Bounds from closed walks for the Hubbard model on the chain at n = 1

Spin-½ electrons move on an infinite one-dimensional lattice. The bonds are j–(j+1). Each site has two bonds.

  H = −Σ_bonds t T_ij + Σ_sites U d_i,

with T_ij = Σ_σ (c†_iσ c_jσ + h.c.), n_i = n_i↑ + n_i↓ and d_i = n_i↑ n_i↓. Here t = 1 and U = 3. There is n = 1 electron per site, and e is the ground-state energy per site. What do closed walks prove about e and ⟨d⟩?

Bounds are rounded outwards (lower ones down, upper ones up), and quadrature weights so that they add up to 1. Gaps come from the printed bounds, as does the percentage after “at least”, which is rounded down.

The Langer–Mattis bound. The lattice is bipartite, so averaging over particle–hole conjugation makes every ⟨n_iσ⟩ = ½. Then b_iσ = (2n_i,−σ − 1)c_iσ has {b, b†} = 1 and ⟨{c, b†}⟩ = 0, so c and b obey Pauli's principle as two orbitals would. Since d = (c†b + b†c)/4 + n_σ/2, H is quadratic in them apart from U/4 per site, and a level ε of the hopping matrix gives the block [[ε, 0.375], [0.375, 0]] for each spin. Filling the negative levels gives
  e ≥ 0.75 − avg √(ε² + 0.5625),
where avg is the mean over that matrix's spectrum. The Fermi sea in a staggered magnetic field ±Δ has ⟨d_i⟩ = ¼ − m_i², m_i being its staggered shift of ⟨n_i↑⟩. With |U|m² ≥ 2Δm − Δ²/|U|,
  e ≤ 0.75 + Δ²/3 − avg √(ε² + Δ²).

The band is ε = −2 cos k. Let w count the walks of j steps to each site. Then Σw², averaged over the start, is M_2j = avg ε^2j.
  From the origin, by j:
    1: 1 on (−1), (1). Σw² = 2.
    2: 2 on (0); 1 on (−2), (2). Σw² = 6.
    3: 3 on (−1), (1); 1 on (−3), (3). Σw² = 20.
    4: 6 on (0); 4 on (−2), (2); 1 on (−4), (4). Σw² = 70.
    5: 10 on (−1), (1); 5 on (−3), (3); 1 on (−5), (5). Σw² = 252.
    6: 20 on (0); 15 on (−2), (2); 6 on (−4), (4); 1 on (−6), (6). Σw² = 924.
So M_2 = 2, M_4 = 6, M_6 = 20, M_8 = 70, M_10 = 252 and M_12 = 924.

In x = ε², the square root has negative even derivatives and positive odd ones. So Gauss's quadrature overestimates its mean, and Radau's, with an extra node at x = 0, underestimates it.
  One Gauss node, at M_2: e ≥ 0.75 − √(2 + 0.5625) ≥ −0.8508.
  One Radau node, at M_4/M_2 = 3 with weight M_2²/M_4 = 2/3, and Δ = 1: 0.75 + 1/3 − (1/3) × 1 − (2/3)√(3 + 1) gives e ≤ −0.5833.
More nodes are zeros of the orthogonal polynomials P_(j+1) = εP_j − a_j P_(j−1), with a_j = 2, 1, 1, 1, 1, 1. Each sum is of weight × square root, and its bound is certified from unrounded values.
  Gauss, to M_6: x² − 4x + 2 = 0 at 0.58579 and 3.41421; 0.50000 × 1.07158 + 0.50000 × 1.99417 ≈ 1.53288, so e ≥ −0.7829.
  Radau, to M_8, Δ = 0.94: x² − 5x + 5 = 0 at 1.38197 and 3.61803; 0.20000 × 0.94000 + 0.40000 × 1.50518 + 0.40000 × 2.12170 ≈ 1.63875, so e ≤ −0.5942.
  Gauss, to M_10: x³ − 6x² + 9x − 2 = 0 at 0.26795, 2.00000 and 3.73205; 0.33334 × 0.91129 + 0.33333 × 1.60078 + 0.33333 × 2.07233 ≈ 1.52813, so e ≥ −0.7782.
  Radau, to M_12, Δ = 0.93: x³ − 7x² + 14x − 7 = 0 at 0.75302, 2.44504 and 3.80194; 0.14286 × 0.93000 + 0.28572 × 1.27197 + 0.28571 × 1.81932 + 0.28571 × 2.16029 ≈ 1.63330, so e ≤ −0.5950.
Walks of 16 steps give −0.7776 ≤ e ≤ −0.5950, and of 24 or 32 steps give −0.7775 ≤ e ≤ −0.5950, in <0.1 s. By Radau's rule the lower formula is at most −0.7774.

Anderson's bound instead spreads one cell of H − μN over equivalent terms of an operator h on the sites 0 1 2 3 4 5, numbered from 1, and takes its lowest level over all particle numbers. The best weights, at μ = 1.35, round to
  h = −0.17(T_12 + T_56)/2 − 0.5(T_23 + T_45)/2 − 0.33 T_34 + 0.07(d_1 + d_6)/2 + (d_2 + d_5)/2 + 1.93(d_3 + d_4)/2 + 0.02(n_1 + n_6)/2 − 0.45(n_2 + n_5)/2 − 0.92(n_3 + n_4)/2.
With 0, 1, 2, … electrons the lowest levels are about 0.00, −0.89, −1.54, −1.85, −2.072, −2.085, −2.089, −2.03, −1.96, −1.69, −1.33, −0.63, 0.30. The proved minimum gives e ≥ −2.0891 + 1.35 = −0.7391. A separate certificate, not shown, has less rounded coefficients, and its own minimum over all particle numbers gives −0.7390.
Below, U varies, and the best bounds' gap is relative to |upper bound|.
U | Langer–Mattis | cluster | upper bound | gap
0.75 | −1.1099 | −1.1554 | −1.0831 | 2.5%
1.5 | −0.9778 | −0.9965 | −0.8988 | 8.8%
3 | −0.7775 | −0.7390 | −0.5950 | 24%
6 | −0.5314 | −0.4418 | −0.3240 | 36%
12 | −0.3098 | −0.2336 | −0.1654 | 41%
The cluster is better at U = 3, 6 and 12. At large U the two formulas tend to −4/|U| and −2/|U|.

At U = 3, a matrix-product state of bond dimension 100 improves the upper bound to −0.6900, so at least 52% of the gap between the two 32-step bounds lies on the upper side. Thus −0.7390 ≤ e ≤ −0.6900. The lower bound comes from the separate certificate for the cluster. Since e is concave in U with slope ⟨d⟩, the chord to U = 6 gives ⟨d⟩ ≥ (−0.4418 + 0.6900)/3 ≥ 0.082, and that to U = 0.75 gives ⟨d⟩ ≤ (−0.6900 + 1.1099)/2.25 ≤ 0.187. Uncertified, the lower formula's slope is 0.111, and the best trial state has 0.134.